The zero-point energy of springs on an infinite decorated chain of three sites per cell

Each site has a position x and a momentum p = −i∂/∂x. H is the sum of h over all shifts of the site numbers by multiples of 3. Enclose the ground-state energy per cell, e₀, for
  (a) 2h = p₁² + p₂² + p₃² + 4x₁² + 4x₂² + 3x₃² + (x₁ − x₂)² + 4(x₁ − x₃)² + 4(x₁ − x₅)² + 4(x₂ − x₄)²
  (b) 2h = p₁² + p₂² + p₃² + x₁² + x₂² + x₃² + 4(x₁ − x₂)² + 4(x₁ − x₃)² + 4(x₁ − x₅)² + 4(x₂ − x₄)²

Bounds are rounded outwards (lower ones down, upper ones up), and the rounded matrix W has its diagonal lowered where the proof needs it. Percentages come from the rounded numbers as printed.

(a) The potential is xᵀKx/2, with K = {K₁₁ = 17, K₁₂ = −1, K₁₃ = −4, K₁₅ = −4, K₂₂ = 13, K₂₄ = −4, K₃₃ = 7}, symmetric and periodic, with traces taken per cell. Dropping the springs gives e₀ ≥ 2 + √3/2 ≥ 2.8660, and a product of Gaussians gives e₀ ≤ ½Σ√Kᵢᵢ = √7/2 + √13/2 + √17/2 ≤ 5.1873. The exact answer is ½ tr √K, so let W be a rounded, symmetric √K. With A = ∇ + Wx and R = K − W², 2H = A†·A + ΣWᵢᵢ + xᵀRx. If R is diagonally dominant then R ⪰ 0, and ½ tr W is a lower bound. The energy of the state exp(−xᵀWx/2) exceeds that by ¼ tr(RW⁻¹), which is at most (tr R)/(4w) if W ⪰ w > 0.

Keeping only the diagonal and the bonds, take W = {W₁₁ = 3.6, W₁₂ = −0.1, W₁₃ = −0.6, W₁₅ = −0.5, W₂₂ = 3, W₂₄ = −0.5, W₃₃ = 2.3}.
Then R = {R₁₁ = 3.17, R₁₂ = −0.34, R₁₃ = −0.46, R₁₄ = −0.1, R₁₅ = −0.7, R₁₇ = −0.25, R₂₂ = 3.49, R₂₃ = −0.06, R₂₄ = −0.7, R₂₅ = −0.1, R₂₆ = −0.3, R₂₈ = −0.25, R₃₃ = 1.35, R₃₅ = −0.3}, whose diagonal dominates by 0.27, 0.39, 0.23. So e₀ ≥ 4.45. Gershgorin's discs give w = 1.7, and e₀ ≤ 4.45 + 8.01/(4·1.7) = 3827/680 ≤ 5.6280, which does not improve on the earlier upper bound.

Take W = {W₁₁ = 3.9, W₁₂ = −0.14, W₁₃ = −0.62, W₁₄ = −0.02, W₁₅ = −0.54, W₁₇ = −0.04, W₂₂ = 3.42, W₂₃ = −0.02, W₂₄ = −0.54, W₂₅ = −0.02, W₂₆ = −0.06, W₂₈ = −0.04, W₃₃ = 2.48, W₃₅ = −0.06}.
Then R = {R₁₁ = 0.7988, R₁₂ = −0.0308, R₁₃ = −0.112, R₁₄ = 0.0032, R₁₅ = −0.1332, R₁₆ = −0.0316, R₁₇ = 0.02, R₁₈ = −0.0328, R₁₉ = −0.0572, R₁,₁₀ = −0.0016, R₁,₁₁ = −0.0432, R₁,₁₃ = −0.0016, R₂₂ = 0.6892, R₂₃ = 0.0288, R₂₄ = −0.1332, R₂₅ = −0.0184, R₂₆ = 0.0164, R₂₇ = −0.0328, R₂₈ = −0.022, R₂₉ = −0.002, R₂,₁₀ = −0.0432, R₂,₁₁ = −0.0016, R₂,₁₂ = −0.0024, R₂,₁₄ = −0.0016, R₃₃ = 0.4576, R₃₄ = −0.0316, R₃₅ = 0.0164, R₃₆ = −0.0024, R₃₇ = −0.0572, R₃₈ = −0.002, R₃₉ = −0.0036, R₃,₁₁ = −0.0024}, whose diagonal dominates by 0.0072, 0.0824, 0.0856. So e₀ ≥ 4.9. Gershgorin's discs give w = 1.72, and e₀ ≤ 4.9 + 1.9456/(4·1.72) ≤ 5.1828.

Hence 4.9 ≤ e₀ ≤ 5.1828, a gap of 12% of the upper bound on what the springs add (5.1828 − 2.866 = 2.3168). Numerically (uncertified) e₀ ≈ 5.0447, so the lower bound has 51% of the slack.

(b) Now K = {K₁₁ = 17, K₁₂ = −4, K₁₃ = −4, K₁₅ = −4, K₂₂ = 13, K₂₄ = −4, K₃₃ = 5}. Without springs, e₀ ≥ 3/2 = 1.5, and a product of Gaussians gives e₀ ≤ ½Σ√Kᵢᵢ = √5/2 + √13/2 + √17/2 ≤ 4.9824.

Keeping only the diagonal and the bonds, take W = {W₁₁ = 3.5, W₁₂ = −0.6, W₁₃ = −0.7, W₁₅ = −0.6, W₂₂ = 2.8, W₂₄ = −0.6, W₃₃ = 1.7}.
Then R = {R₁₁ = 3.18, R₁₂ = −0.22, R₁₃ = −0.36, R₁₄ = −0.72, R₁₅ = −0.22, R₁₇ = −0.36, R₂₂ = 4.08, R₂₃ = −0.42, R₂₄ = −0.22, R₂₅ = −0.72, R₂₆ = −0.42, R₂₈ = −0.36, R₃₃ = 1.62, R₃₅ = −0.42}, whose diagonal dominates by 0, 0, 0. So e₀ ≥ 4. Gershgorin's discs give w = 1, and e₀ ≤ 4 + 8.88/(4·1) = 6.22, which does not improve on the earlier upper bound.

Keeping only the entries with |i − j| ≤ 6, take W = {W₁₁ = 3.66, W₁₂ = −0.58, W₁₃ = −0.68, W₁₄ = −0.1, W₁₅ = −0.58, W₁₆ = −0.02, W₁₇ = −0.06, W₂₂ = 3.2, W₂₃ = −0.08, W₂₄ = −0.58, W₂₅ = −0.1, W₂₆ = −0.08, W₂₇ = −0.02, W₂₈ = −0.06, W₃₃ = 1.88, W₃₄ = −0.02, W₃₅ = −0.08, W₃₆ = −0.02, W₃₇ = −0.02, W₃₈ = −0.02}.
Then R = {R₁₁ = 2.104, R₁₂ = −0.3136, R₁₃ = −0.378, R₁₄ = 0.008, R₁₅ = −0.2632, R₁₆ = −0.0648, R₁₇ = 0.0672, R₁₈ = −0.2008, R₁₉ = −0.0896, R₁,₁₀ = −0.024, R₁,₁₁ = −0.07, R₁,₁₂ = −0.0012, R₁,₁₃ = −0.0036, R₂₂ = 1.7036, R₂₃ = −0.032, R₂₄ = −0.2684, R₂₅ = −0.0708, R₂₆ = −0.0144, R₂₇ = −0.0516, R₂₈ = 0.018, R₂₉ = −0.0396, R₂,₁₀ = −0.0752, R₂,₁₁ = −0.0252, R₂,₁₂ = −0.0052, R₂,₁₃ = −0.0024, R₂,₁₄ = −0.0036, R₃₃ = 0.9816, R₃₄ = −0.0804, R₃₅ = −0.028, R₃₆ = 0.0332, R₃₇ = 0.008, R₃₈ = 0.064, R₃₉ = −0.0224, R₃,₁₀ = −0.0168, R₃,₁₁ = −0.0188, R₃,₁₂ = −0.002, R₃,₁₃ = −0.0016, R₃,₁₄ = −0.0012}, whose diagonal dominates by 0.0128, 0.02, 0.0228. So e₀ ≥ 4.37. Gershgorin's discs give w = 0.84, and e₀ ≤ 4.37 + 4.7892/(4·0.84) ≤ 5.7954, which does not improve on the earlier upper bound.

Hence 4.37 ≤ e₀ ≤ 4.9824, a gap of 18% of the upper bound on what the springs add (4.9824 − 1.5 = 3.4824). Numerically e₀ ≈ 4.7594, so the lower bound has 64% of the slack.